Quantum energy of scalar vibrations on a three-dimensional net with coordination 5, 6 and 7 at T = 1/8

The infinite net has sites A, B and C in each cell (r₁,r₂,r₃). The bonds are A–A(0,0,1), A–B, A–B(1,0,0), A–C, A–C(0,0,−1), B–B(1,0,0), B–C(0,−1,0), C–C(0,0,1), C–C(1,0,1) and their translates, where a bare letter means cell 0. Each site has one displacement u, with mass 1 and a pinning energy (1/2)u². Bonds have energy ½κ(u − u′)², with κ = 1 on every bond. With ħ and Boltzmann's constant 1, bound W, the excess of the quantum over the classical mean energy per mode.

Bounds are rounded outwards (lower ones down, upper ones up), and the gaps between them come from the printed numbers. The factor by which the site weights grow is rounded up to a multiple of 1/2.

W is the mean of g = T(y coth y − 1), y = 4√x, over the eigenvalues x = ω² of D, the matrix of force constants. As a sum of 2Tx/(x + ν²) over Matsubara frequencies ν, g(x) has derivatives of alternating sign. The absolute entries of D map the site weights (3, 2, 5) to (41, 27, 68), at most 14 times as much, so x ≤ 14, and pinning gives x ≥ 1.

Summing the squares in a row of Dᵏ gives the diagonal of D²ᵏ.
At A, D²: 7² + 6×1² = 55; D⁴: 55² + 4×13² + 2×12² + 2×2² + 18×1² = 4015; D⁶: 461² + 4×138² + 2×118² + 2×41² + 4×20² + 4×19² + 6×18² + 4×17² + 4×4² + 6×3² + 8×2² + 36×1² = 326237.
At B, D²: 6² + 5×1² = 41; D⁴: 41² + 14² + 2×12² + 2×11² + 20×1² = 2427; D⁶: 306² + 159² + 2×118² + 2×98² + 2×21² + 2×20² + 2×19² + 6×18² + 6×17² + 2×16² + 4×3² + 12×2² + 40×1² = 172691.
At C, D²: 8² + 7×1² = 71; D⁴: 71² + 2×16² + 2×15² + 14² + 2×13² + 6×2² + 20×1² = 6581.

For k = 0, 1, …, the moments mₖ = ⟨xᵏ⟩ begin 1, 7, 167/3, 479, 4341, 122491/3, 1185815/3, 11755037/3. The means of (14 − x)xᵏ begin 7, 127/3, 901/3, 2365, 59831/3, 176353. Those of (x − 1)xᵏ begin 6, 146/3, 1270/3, 3862, 109468/3, 1063324/3, and with both factors 106/3, 258, 6194/3, 52736/3.

A Gauss, Radau or Lobatto rule replaces the spectrum by a few weighted nodes with the same moments up to order K, fixing none, one or both ends of x's range as nodes. The others are the roots of a polynomial that is orthogonal under the weight which vanishes at those ends. The rule integrates a Hermite interpolant of g, whose remainder has one sign, so rules with a node at 1 give lower bounds and the others upper bounds.
K = 1: Lobatto gives (7/13) g(1) + (6/13) g(14) ≈ 0.2021 + 0.8058, so W ≥ 1.007.
   Gauss gives g(7), so W ≤ 1.198.
K = 2: Radau gives (5/32) g(1) + (27/32) g(73/9) ≈ 0.0586 + 1.0960, so W ≥ 1.154.
   Radau gives (147/167) g(127/21) + (20/167) g(14) ≈ 0.9723 + 0.2091, so W ≤ 1.182.
K = 3: Lobatto gives (698/6513) g(1) + 0.83707 g(387/53) + 0.05576 g(14) ≈ 0.04022 + 1.02633 + 0.09735, so W ≥ 1.1639.
   Gauss, from the roots of 15x² − 201x + 572, gives 0.442293 g(4.10064) + 0.55771 g(9.2994) ≈ 0.39254 + 0.78065, so W ≤ 1.1732.
K = 4: Radau, from the roots of 193x² − 2891x + 9832, gives 0.04747 g(1) + 0.51626 g(5.2199) + 0.4363 g(9.759) ≈ 0.0178 + 0.5252 + 0.6269, so W ≥ 1.1699.
   Radau, from the roots of 349x² − 4321x + 11158, gives 0.35805 g(3.6703) + 0.62419 g(8.7108) + 0.01776 g(14) ≈ 0.29822 + 0.84310 + 0.03101, so W ≤ 1.1724.
K = 5: Lobatto, from the roots of 14372x² − 198965x + 613007, gives 0.03314 g(1) + 0.43349 g(4.6283) + 0.52391 g(9.2156) + 0.009457 g(14) ≈ 0.01244 + 0.41211 + 0.72973 + 0.01651, so W ≥ 1.17079.
   Gauss, from the roots of 1016x³ − 20853x² + 128859x − 227860, gives 0.2328156 g(3.049950) + 0.506888 g(7.06162) + 0.2602959 g(10.41304) ≈ 0.174194 + 0.610134 + 0.387441, so W ≤ 1.17177.
K = 6: Radau, from the roots of 118838x³ − 2663096x² + 18427441x − 38062863, gives 0.01772 g(1) + 0.30537 g(3.7919) + 0.49973 g(7.8304) + 0.17718 g(10.787) ≈ 0.00665 + 0.25915 + 0.63673 + 0.26881, so W ≥ 1.17134.
   Radau, from the roots of 553764x³ − 10555700x² + 60203963x − 98293961, gives 0.189737 g(2.82313) + 0.442664 g(6.37317) + 0.363571 g(9.86543) + 0.004028 g(14) ≈ 0.135683 + 0.503423 + 0.525529 + 0.007032, so W ≤ 1.17167.

Gaps are relative to the last row's midpoint, W ≈ 1.17, and some odd K are skipped.
K | W ≥ | W ≤ | gap/W
6 | 1.17134 | 1.17167 | 0.028%
7 | 1.17143 | 1.17159 | 0.014%
8 | 1.171505 | 1.171563 | 0.0050%
10 | 1.171531 | 1.171543 | 0.0010%
12 | 1.1715360 | 1.1715384 | 0.00021%
13 | 1.1715365 | 1.1715377 | 0.00010%
These rules and 16 exact moments took 0.1 s. The Wigner–Kirkwood series begins 14/3 − 5344/135 + 490496/945 − 11853824/1575 ≈ −7042, with growing terms. Over a range of T, K = 8 gives:
T | W ≥ | W ≤
1/2 | 0.817492 | 0.817494
1/4 | 1.047016 | 1.047036
1/8 | 1.171505 | 1.171563
1/16 | 1.234002 | 1.234062
1/32 | 1.265252 | 1.265312

Taking diagonal elements on B alone, with moments 1, 6, 41, 306, 2427, 20122, …, bounds its kinetic energy per coordinate: 0.60058533 ≤ ⟨p²/2m⟩ ≤ 0.60058581, where classically it is 1/16.